Delsarte–Yudin and Cohn–Woo three-point bounds for 56 axes on ℝP¹¹ with the Riesz repulsion 1/r⁶

N = 56 undirected axes in ℝ¹² act as classical particles. Two at an angle θ have the distance r = sin θ. The energy E sums 1/r⁶ over all 1540 pairs, and E₀ is its minimum.

Bounds are rounded outwards (lower ones down, upper ones up). The percentages that pairs and triples leave or close come from the printed bounds.

With t = cos²θ, a pair has f(t) = 1/(1 − t)³. The zonal polynomials of ℝP¹¹ are P₁ = (12t − 1)/11, P₂ = (224t² − 84t + 3)/143, P₃ = (384t³ − 288t² + 48t − 1)/143, P₄ = (12672t⁴ − 14784t³ + 5040t² − 504t + 7)/2431, … By the addition theorem, each structure factor S_k = 1 + (1/28) Σ_pairs P_k(t) is a sum of squares. For h = Σ c_k P_k,
E = 1568 c₀ − 28 h(1) + Σ_pairs (f − h) + 28 Σ_(k≥1) c_k S_k,
so E₀ ≥ 1568 c₀ − 28 h(1) if h ≤ f and c₁, c₂, … ≥ 0.

Where should h touch f? The uniform moments are ⟨t^j⟩ = 1/12, 1/56, … If S₁ to S_m vanished, a particle's 55 partners would have Σ t^j = 56⟨t^j⟩ − 1 = 11/3, 0, … up to j = m. Rule m, the Gauss or Radau quadrature for these sums, puts w partners at each root t of a polynomial. As f's derivatives are nonnegative, its Hermite interpolant there is an h ≤ f. Each has c_k ≥ 0, and proves E₀ ≥ 28 Σ w f. The last column is the rule's own 1 + Σ w P_(m+1)(t), which no real configuration can make negative. All entries are calculated from the unrounded t and w.
m | polynomial | t (w) | f(t) | lower bound | S_(m+1)
1 | 15t − 1 | 1/15 (55) | 1.230 | 1894.1 | 0.38
At m = 2, the rule has a root outside (0, 1). Rule 1 has S₃ = 1.4, S₄ = 0.81, S₅ = 1.1, S₆ = 0.98, S₇ = 1.0, and nothing negative up to k = 12, so by duality those degrees add nothing.

The tangent at t = 0.07 is, to 4 decimals,
h = 1.2432 + 4.0104(t − 0.07)
= 0.9625 + 4.0104t
= 1.2967 + 3.6762 P₁.
Here f − h = (t − 0.07)² f⁽²⁾(ξ)/2 ≥ 0, h(1) = 4.9729 and E₀ ≥ 1893.

Rule 1 needs equiangular axes with Σ_z (x·z)(z·y) = (14/3) x·y. Among the 54 triangles on a pair, positive minus negative products of cosines would number (8/3)/√t = 10.328, so 32.164 would be positive, which isn't an integer. About one particle, each of its partners would see others at azimuthal cosines 0.205 (×32.164), −0.348 (×21.836), so (from the unrounded values) their structure factors on S¹⁰ would start 0, 0, 0.46, 0.36, 1.47, 1.38.

For three distinct particles x, y, z let u = x·y, v = x·z, p = y·z − uv and q = (1 − u²)(1 − v²). The zonal polynomials of the azimuths about x become Q₀ = 1, Q₁ = p, Q₂ = (11p² − q)/10, Q₃ = (13p³ − 3pq)/10, Q₄ = (65p⁴ − 26p²q + q²)/40, Q₅ = (17p⁵ − 10p³q + pq²)/8, … Averaged over triples, for i, j of the parity of k, M_k[i, j] = 54⟨u^i v^j Q_k⟩ + ⟨u^(i+j) (1 − u²)^k⟩ is positive semidefinite, by the same addition theorem, and the Gram determinant requires q ≥ p². A semidefinite program adds this up to total degree D, and interval arithmetic verifies its bound.
D | moments | nearest shells t (w) with w > 0.06, uncertified | lower bound | seconds
8 | 14 | 0.07 (55) | no gain | 0.2
12 | 33 | 0.07 (55) | no gain | 0.5
16 | 63 | 0.07 (55) | no gain | 2.4
20 | 107 | 0.07 (55) | no gain | 4.6

The best of 1000 numerical descents has, numerically, 56 inequivalent sites, with t from 1×10⁻⁵ to 0.148. Its verified energy gives 1894.1 ≤ E₀ ≤ 1906.8. Random positions average 2346.7, so the correlation energy (the amount that the upper bound saves) is 439.9. Pairs alone leave 2.9% of the correlation energy. Triples close 0% of that at D = 8, 0% at D = 12, 0% at D = 16 and 0% at D = 20, leaving 2.9%.